Diffusion coefficient of an exclusion process with neighbour-dependent hopping

Each site of an infinite chain is empty (0) or holds a particle (1). Strings of adjacent sites change at these rates:
0100 ⇌ 0010: 10 both ways
0101 ⇌ 0011: 1 both ways
1100 ⇌ 1010: 1 both ways
1101 ⇌ 1011: 10 both ways
In equilibrium the sites are independent, and 0, 1 have probabilities 2/3, 1/3. Particles are conserved, so there is no gap: if nothing else is conserved, hydrodynamics predicts that a wave of small wave number k relaxes at the rate Dk². Bound the Green–Kubo coefficient D.

Bounds are rounded outwards (lower ones down, upper ones up). Percentages come from the printed bounds, and the one after “at least” is rounded down.

The density is 1/3, and the particle number's variance per site is χ = 2/9. By the Varadhan–Spohn formula, Dχ is the infimum of ΣPc(d + δG)². The sum is over the forward moves, of probability P, rate c and particle displacement d, and δG is the change in any weighted count G of local patterns. G = 0 gives Dχ ≤ (8/81)(10) + (4/81) + (4/81) + (2/81)(10) = 4/3, so D ≤ 6.

Upper bounds. Let N count a pattern, with * for any site. Scaling one count optimally removes b²/A, where b = ΣPc·d·δG and A = ΣPc·δG². For G = N(1*11) − N(11*1), the flux Pc splits by (d, δG) as (1, −1): 320/6561, (1, 0): 1972/2187, (1, 1): 704/2187, (1, 2): 400/6561. The distinct gains from a pattern of up to 4 sites that contains no 0, alone or less its mirror image:
G | b | A | D ≤
N(1*11) | 16/81 | 208/729 | 5.385
N(1*11) − N(11*1) | 32/81 | 448/729 | 4.858

Lower bounds. Take other reversible rates a, of either sign, on the same moves, such that forward minus backward rates in a window equal h(window less its last site) − h(window less its first). Then ΣPa·δG = 0 for every G, and Cauchy–Schwarz gives Dχ ≥ (ΣPad)²/Σ(Pa²/c).
With each rule padded to 4 sites, take a = 4 for 0100→0010, 1 for 0101→0011, 1 for 1100→1010, −2 for 1101→1011. Then h = 4[*1*] − 3[*11] + 3[1*1] − 3[11*], where brackets test a pattern. So Dχ ≥ (4/9)²/(4/15), and D ≥ 10/3.
With each rule padded to 6 sites, take a = 20 for 001000→000100, 17 for 001001→000101, 17 for 101000→100100, 14 for 101001→100101, 4 for 001010→000110, 7 for 001011→000111, 1 for 101010→100110, 4 for 101011→100111, 4 for 011000→010100, 1 for 011001→010101, 7 for 111000→110100, 4 for 111001→110101, −6 for 011010→010110, −3 for 011011→010111, −3 for 111010→110110, and otherwise 0. Then h = 20[**1**] − 3[**1*1] − 16[**11*] + 6[**111] + 3[*1**1] + 13[*1*1*] − 6[*1*11] − 16[*11**] + 6[*111*] + 3[1**1*] − 3[1*1**] − 6[11*1*] + 6[111**]. So Dχ ≥ (56/27)²/(2132/405), and D ≥ 3.677.

Optimizing over all patterns, or all such rates, within a window:
sites | independent choices of a | D ≥ | D ≤ | seconds
2 | – | – | 6.000 | <0.01
3 | – | – | 6.000 | <0.01
4 | 2 | 3.333 | 4.858 | <0.01
5 | – | – | 4.636 | 0.01
6 | 4 | 3.678 | 4.471 | 0.04
7 | – | – | 4.399 | 0.2
8 | 10 | 3.954 | 4.356 | 0.9
10 | 32 | 4.087 | – | 2

So 4.087 ≤ D ≤ 4.356, a width of 6.2% of the upper bound. The uncorrelated estimate G = 0 is too high by at least 37%. With the same rates at other densities (a on 8 sites, G on 7):
density | bound from G = 0 | D ≥ | D ≤
1/19 | 9.103 | 9.027 | 9.037
1/7 | 7.796 | 7.286 | 7.365
3/5 | 5.680 | 3.196 | 3.770
9/11 | 7.323 | 6.533 | 6.666